BH₃⁷⁺ as a trapezoid: a two-sided bound from Temple's inequality, with the next level bounded by Sturmians

An electron moves around these fixed nuclei, with positions (x, y, z) in bohr:
  1: charge 5 at (−0.003, 0.003, 0)
  2: charge 1 at (−0.003, −0.197, 0)
  3: charge 1 at (0.171, 0.103, 0)
  4: charge 1 at (0.171, −0.297, 0)
E is the ground-state energy. In atomic units, without the constant repulsion between the nuclei, H = −∇²/2 + V, where V is the sum over the nuclei of −(charge)/(distance from the nucleus). Write Δ for ∇².
A variational calculation with many Gaussians gives E ≈ −23.175 (computed). It guides the search, but the proof does not rely on it. The task is to bound E from both sides, without a basis set. Proved bounds are rounded outwards at each step, and the window comes from the printed bounds.

Let E₁ be the next level among states that are even in z, as the lowest one is. On these states (H − E)(H − E₁) ≥ 0, as no level lies between. For a trial state with mean ⟨H⟩ < E₁ and variance σ² = ⟨H²⟩ − ⟨H⟩², that gives
  ⟨H⟩ − σ²/(E₁ − ⟨H⟩) ≤ E ≤ ⟨H⟩ (Temple's inequality).
E₁ may be replaced by a proved lower bound that is still above ⟨H⟩, but not by a variational estimate, which is too high. So first bound E₁ from below.

Let T = (k² − ∇²)/2. By the Birman–Schwinger principle, H has as many levels below −k²/2 as −kT⁻¹V has eigenvalues above k. For one nucleus of charge Z, that operator's eigenvalues are Z/n, and its eigenfunctions are the Sturmians of shell n, which are hydrogen-like orbitals that all have the exponent k. Keep the shells n ≤ N on each nucleus, and raise its other eigenvalues to Z/(N + 1). In the inner product ⟨f|T|g⟩, that gives
  −kT⁻¹V ≤ C + F,
where the number C is the sum of Z/(N + 1) over the nuclei, and F is the sum of Z(1/n − 1/(N + 1)) times the projection on each shell that is kept. F has finite rank, so its eigenvalues are those of a small matrix of the Sturmians' overlaps. These are polynomials times exponentials, such as (1 + kR) exp(−kR) for two 1s Sturmians a distance R apart. If C plus F's second largest eigenvalue on these states is at most k, then E₁ ≥ −k²/2. Here are the smallest such k, rounded up, as shells are added:
  N | size of the matrix | C | k | F's two largest eigenvalues | −k²/2, rounded down
  1 | 4 | 4.000 | 4.41 | 3.338, 0.405 | −9.8
  2 | 16 | 2.667 | 4.15 | 4.659, 1.482 | −8.7
One more step, not shown, raises the bound by less than 5% of its distance from the computed E, so it is not kept. At k = 4.15, the condition was verified in interval arithmetic, which proves E₁ ≥ −8.7.

Terms that are alike share a coefficient, and are written as sums:
  Σ is over all the nuclei
  Σ_A is over nucleus 1
  Σ_B is over nucleus 2
  Σ_C is over nucleus 3
  Σ_K is over the pair (1, 2), 0.20 apart
  Σ_L is over the pair (1, 3), 0.20 apart
  Σ_M is over the pair (2, 4), 0.20 apart
  Σ_N is over the pair (3, 4), 0.40 apart
Inside a sum, a is the electron's distance from the first nucleus and b from the second. So |∇a| = 1 and Δa = 2/a, and c = ∇a·∇b is the cosine of the angle between the directions to the two nuclei. Also r² = x² + y² + z².

Now take ψ = P, with P a combination of Slater-like functions, so that Hψ = VP − ΔP/2. The variance is the mean square of Hψ/ψ − ⟨H⟩, the deviation of the local energy. The tables of regions show where that is large, but do not steer the search. Each round scans a fixed list of functions, with exponents and constants sized from the variational calculation, skipping any that are nearly combinations of those in use. Of the candidates that do not raise ⟨H⟩ too far, it keeps the one that gives the least σ². The others shown are sampled afterwards, favouring a low σ² or ⟨H⟩ but leaving out near-ties with the one kept. These rounds are only computed, and the last state is then treated rigorously.

Using the computed E, draw an exponent at random near 0.9√(−2E), and round it. Start with equal orbitals on all the nuclei, P = Σ(exp(−6.4a)).
Then ⟨H⟩ ≈ −20.4 and σ² ≈ 280. Temple's correction is about 280/12 ≈ 23.

Round 1. The variance comes from these regions:
  region | probability | share of σ² | mean deviation there
  within 0.05 of nucleus 1 | 1% | 7% | −45
  within 0.05 of nucleus 2 | 1% | 18% | 60
  within 0.05 of nucleus 3 | 1% | 20% | 70
  within 0.05 of nucleus 4 | 1% | 23% | 80
  in between | 94% | 32% | −1
  over 0.5 from every nucleus | 2% | under 0.5% | −1.8
Some of the candidates have these Laplacians:
  f = Σ_K(b² exp(−6.4a)), Δf = Σ_K((6 − 12.8b²/a + 40.96b² − 25.6bc) exp(−6.4a)).
  f = Σ_N(ab exp(−5a − 5b)), Δf = Σ_N((2a/b + 2b/a − 10a(2 + c) − 10b(2 + c) + 2c + 50ab(1 + c)) exp(−5a − 5b)).
  f = Σ_B(exp(−10a)), Δf = Σ_B((100 − 20/a) exp(−10a)).
  f = Σ_A(exp(−6.4a)), Δf = Σ_A((40.96 − 12.8/a) exp(−6.4a)).
  f = Σ_C(a exp(−10a)), Δf = Σ_C((2/a − 40 + 100a) exp(−10a)).
  f = exp(−6.4√(0.2 + r²)), Δf = (40.96r²/(0.2 + r²) + 6.4r²/((0.2 + r²)√(0.2 + r²)) − 19.2/√(0.2 + r²)) exp(−6.4√(0.2 + r²)).
With the coefficients that minimize σ² for each of the 90 candidates, the results include:
  function | its coefficient | ⟨H⟩ | σ²
  Σ_K(b² exp(−6.4a)) | 90 | −16.34 | 118
  Σ_N(ab exp(−5a − 5b)) | 98 | −20.47 | 109
  Σ_B(exp(−10a)) | −0.46 | −20.55 | 243
  Σ_A(exp(−6.4a)) | 7.5 | −23.07 | 28.1
  Σ_C(a exp(−10a)) | 7.5 | −20.65 | 203
  exp(−6.4√(0.2 + r²)) | 37 | −21.00 | 122
Keep Σ_A(exp(−6.4a)). Rounded, P = Σ(exp(−6.4a)) + 8 Σ_A(exp(−6.4a)).
Then ⟨H⟩ ≈ −23.1 and σ² ≈ 28. Temple's correction is about 28/14 ≈ 2.0.

Round 2. The variance comes from these regions:
  region | probability | share of σ² | mean deviation there
  within 0.05 of nucleus 1 | 2% | 57% | 20
  within 0.05 of nucleus 2 | under 0.5% | 3% | 7
  within 0.05 of nucleus 3 | under 0.5% | 4% | 11
  within 0.05 of nucleus 4 | under 0.5% | 14% | 37
  in between | 95% | 22% | −0.6
  over 0.5 from every nucleus | 3% | under 0.5% | 0.6
Some of the candidates have these Laplacians:
  f = Σ_K(b exp(−6.4a)), Δf = Σ_K((2/b − 12.8b/a + 40.96b − 12.8c) exp(−6.4a)).
  f = Σ_N((b² − a²) exp(−20b)), Δf = Σ_N((40a²/b − 120b − 400a² + 80ac + 400b²) exp(−20b)).
  f = Σ_N((b − a) exp(−6.4b)), Δf = Σ_N((−2/a + 2/b − 12.8(b − a)/b + 12.8(c − 1) + 40.96(b − a)) exp(−6.4b)).
  f = Σ_A(exp(−6.4a)/(0.5 + a)), Δf = Σ_A((−12.8/(a(0.5 + a)) + 40.96/(0.5 + a) − 2/(a(0.5 + a)²) + 12.8/(0.5 + a)² + 2/(0.5 + a)³) exp(−6.4a)).
  f = Σ_A(exp(−6.4a)/(0.2 + a)), Δf = Σ_A((−12.8/(a(0.2 + a)) + 40.96/(0.2 + a) − 2/(a(0.2 + a)²) + 12.8/(0.2 + a)² + 2/(0.2 + a)³) exp(−6.4a)).
  f = Σ_A(a exp(−6.4a)), Δf = Σ_A((2/a − 25.6 + 40.96a) exp(−6.4a)).
With the coefficients that minimize σ² for each of the 89 candidates, the results include:
  function | its coefficient | ⟨H⟩ | σ²
  Σ_K(b exp(−6.4a)) | 2.0 | −23.05 | 27.4
  Σ_N((b² − a²) exp(−20b)) | 1.9 | −23.08 | 22.9
  Σ_N((b − a) exp(−6.4b)) | 1.4 | −23.12 | 20.0
  Σ_A(exp(−6.4a)/(0.5 + a)) | −4.5 | −23.08 | 4.70
  Σ_A(exp(−6.4a)/(0.2 + a)) | −0.77 | −23.09 | 5.83
  Σ_A(a exp(−6.4a)) | 14 | −22.99 | 6.47
Keep Σ_A(exp(−6.4a)/(0.5 + a)). Rounded, P = Σ(exp(−6.4a)) + 22 Σ_A(exp(−6.4a)) − 4.5 Σ_A(exp(−6.4a)/(0.5 + a)).
Then ⟨H⟩ ≈ −23.08 and σ² ≈ 4.7. Temple's correction is about 4.7/14 ≈ 0.34.

Round 3. The variance comes from these regions:
  region | probability | share of σ² | mean deviation there
  within 0.05 of nucleus 1 | 2% | 2% | 0.4
  within 0.05 of nucleus 2 | under 0.5% | 2% | −5
  within 0.05 of nucleus 3 | under 0.5% | 1% | −1.8
  within 0.05 of nucleus 4 | under 0.5% | 15% | 17
  in between | 94% | 78% | −0.1
  over 0.5 from every nucleus | 4% | 2% | 1.5
Some of the candidates have these Laplacians:
  f = Σ_C(exp(−6.4a)/(0.2 + a)), Δf = Σ_C((−12.8/(a(0.2 + a)) + 40.96/(0.2 + a) − 2/(a(0.2 + a)²) + 12.8/(0.2 + a)² + 2/(0.2 + a)³) exp(−6.4a)).
  f = Σ_K((a − b) exp(−6.4a)), Δf = Σ_K((2/a − 12.8(a − b)/a − 2/b + 12.8(c − 1) + 40.96(a − b)) exp(−6.4a)).
  f = Σ_M(exp(−3.2a − 3.2b)), Δf = Σ_M((−6.4/a − 6.4/b + 20.48(1 + c)) exp(−3.2a − 3.2b)).
  f = Σ_N(ab exp(−10a − 10b)), Δf = Σ_N((2a/b + 2b/a − 20a(2 + c) − 20b(2 + c) + 2c + 200ab(1 + c)) exp(−10a − 10b)).
With the coefficients that minimize σ² for each of the 88 candidates, the results include:
  function | its coefficient | ⟨H⟩ | σ²
  Σ_C(exp(−6.4a)/(0.2 + a)) | no gain (meaning under about 1%)
  Σ_K((a − b) exp(−6.4a)) | 7.0 | −23.11 | 3.12
  Σ_M(exp(−3.2a − 3.2b)) | 0.37 | −23.08 | 4.65
  Σ_N(ab exp(−10a − 10b)) | 420 | −23.12 | 3.26
Keep Σ_K((a − b) exp(−6.4a)). Rounded, P = Σ(exp(−6.4a)) + 23 Σ_A(exp(−6.4a)) − 3.4 Σ_A(exp(−6.4a)/(0.5 + a)) + 7 Σ_K((a − b) exp(−6.4a)).
Then ⟨H⟩ ≈ −23.11 and σ² ≈ 3.1. Temple's correction is about 3.1/14 ≈ 0.22.

Round 4. The variance comes from these regions:
  region | probability | share of σ² | mean deviation there
  within 0.05 of nucleus 1 | 2% | 4% | 0.9
  within 0.05 of nucleus 2 | under 0.5% | 1% | 0.4
  within 0.05 of nucleus 3 | under 0.5% | 2% | −4.2
  within 0.05 of nucleus 4 | under 0.5% | 13% | 12
  in between | 95% | 78% | −0.1
  over 0.5 from every nucleus | 3% | 2% | 1.3
Some of the candidates have these Laplacians:
  f = Σ_K((a + b)² exp(−3.2a − 3.2b)), Δf = Σ_K((4(a + b)/a − 6.4(a + b)²/a + 4(a + b)/b − 6.4(a + b)²/b + 4(1 + c) − 25.6(1 + c)(a + b) + 20.48(1 + c)(a + b)²) exp(−3.2a − 3.2b)).
  f = Σ_L(exp(−3.2a − 3.2b)), Δf = Σ_L((−6.4/a − 6.4/b + 20.48(1 + c)) exp(−3.2a − 3.2b)).
  f = Σ_M((b² − a²) exp(−10b)), Δf = Σ_M((20a²/b − 60b − 100a² + 40ac + 100b²) exp(−10b)).
  f = Σ_K(ab exp(−3.2a − 3.2b)), Δf = Σ_K((2a/b + 2b/a − 6.4a(2 + c) − 6.4b(2 + c) + 2c + 20.48ab(1 + c)) exp(−3.2a − 3.2b)).
  f = x exp(−10√(0.2 + r²)), Δf = (100r²x/(0.2 + r²) + 10r²x/((0.2 + r²)√(0.2 + r²)) − 50x/√(0.2 + r²)) exp(−10√(0.2 + r²)).
With the coefficients that minimize σ² for each of the 87 candidates, the results include:
  function | its coefficient | ⟨H⟩ | σ²
  Σ_K((a + b)² exp(−3.2a − 3.2b)) | −0.69 | −23.119 | 3.08
  Σ_N(ab exp(−10a − 10b)) | 390 | −23.143 | 2.16
  Σ_L(exp(−3.2a − 3.2b)) | 2.8 | −23.135 | 2.01
  Σ_M((b² − a²) exp(−10b)) | 7.3 | −23.123 | 2.27
  Σ_B(exp(−10a)) | no gain
  Σ_K(ab exp(−3.2a − 3.2b)) | −2.6 | −23.118 | 3.08
  x exp(−10√(0.2 + r²)) | 220 | −23.151 | 2.21
Keep Σ_L(exp(−3.2a − 3.2b)). Rounded, P = Σ(exp(−6.4a)) + 27 Σ_A(exp(−6.4a)) − 3 Σ_A(exp(−6.4a)/(0.5 + a)) + 12 Σ_K((a − b) exp(−6.4a)) + 3 Σ_L(exp(−3.2a − 3.2b)).
Then ⟨H⟩ ≈ −23.13 and σ² ≈ 2.0. Temple's correction is about 2.0/14 ≈ 0.14.

Round 5. The variance comes from these regions:
  region | probability | share of σ² | mean deviation there
  within 0.05 of nucleus 1 | 2% | 7% | 0.2
  within 0.05 of nucleus 2 | under 0.5% | 1% | −1.6
  within 0.05 of nucleus 3 | under 0.5% | 9% | 4
  within 0.05 of nucleus 4 | under 0.5% | 4% | 4
  in between | 95% | 77% | −0.1
  over 0.5 from every nucleus | 3% | 2% | 1.1
Some of the candidates have these Laplacians:
  f = Σ_L(exp(−6.4a)/(0.5 + b)), Δf = Σ_L((−12.8/(a(0.5 + b)) + 40.96/(0.5 + b) − 2/(b(0.5 + b)²) + 12.8c/(0.5 + b)² + 2/(0.5 + b)³) exp(−6.4a)).
  f = y² exp(−10√(0.05 + r²)), Δf = (2 + 100r²y²/(0.05 + r²) + 10r²y²/((0.05 + r²)√(0.05 + r²)) − 70y²/√(0.05 + r²)) exp(−10√(0.05 + r²)).
With the coefficients that minimize σ² for each of the 86 candidates, the results include:
  function | its coefficient | ⟨H⟩ | σ²
  Σ_L(exp(−6.4a)/(0.5 + b)) | 0.75 | −23.136 | 1.99
  Σ_M(exp(−3.2a − 3.2b)) | −24 | −23.164 | 0.784
  y² exp(−10√(0.05 + r²)) | 61 | −23.133 | 1.90
  Σ_N(ab exp(−10a − 10b)) | 480 | −23.157 | 1.07
Keep Σ_M(exp(−3.2a − 3.2b)). Rounded, P = Σ(exp(−6.4a)) − 160 Σ_A(exp(−6.4a)) + 9 Σ_A(exp(−6.4a)/(0.5 + a)) − 90 Σ_K((a − b) exp(−6.4a)) − 40 Σ_L(exp(−3.2a − 3.2b)) − 24 Σ_M(exp(−3.2a − 3.2b)).
Then ⟨H⟩ ≈ −23.163 and σ² ≈ 0.79. Temple's correction is about 0.79/14 ≈ 0.056.
One more round still finds a gain, but only five rounds were planned, so stop here.

For the last state kept, integration with interval arithmetic on boxes, with separate bounds at the nuclei and far away, gives −23.1677 ≤ ⟨H⟩ ≤ −23.1593 and σ² ≤ 0.796. Temple's correction is at most 0.796/14.4 ≤ 0.0553, which proves −23.2230 ≤ E ≤ −23.1593, a window of 0.064.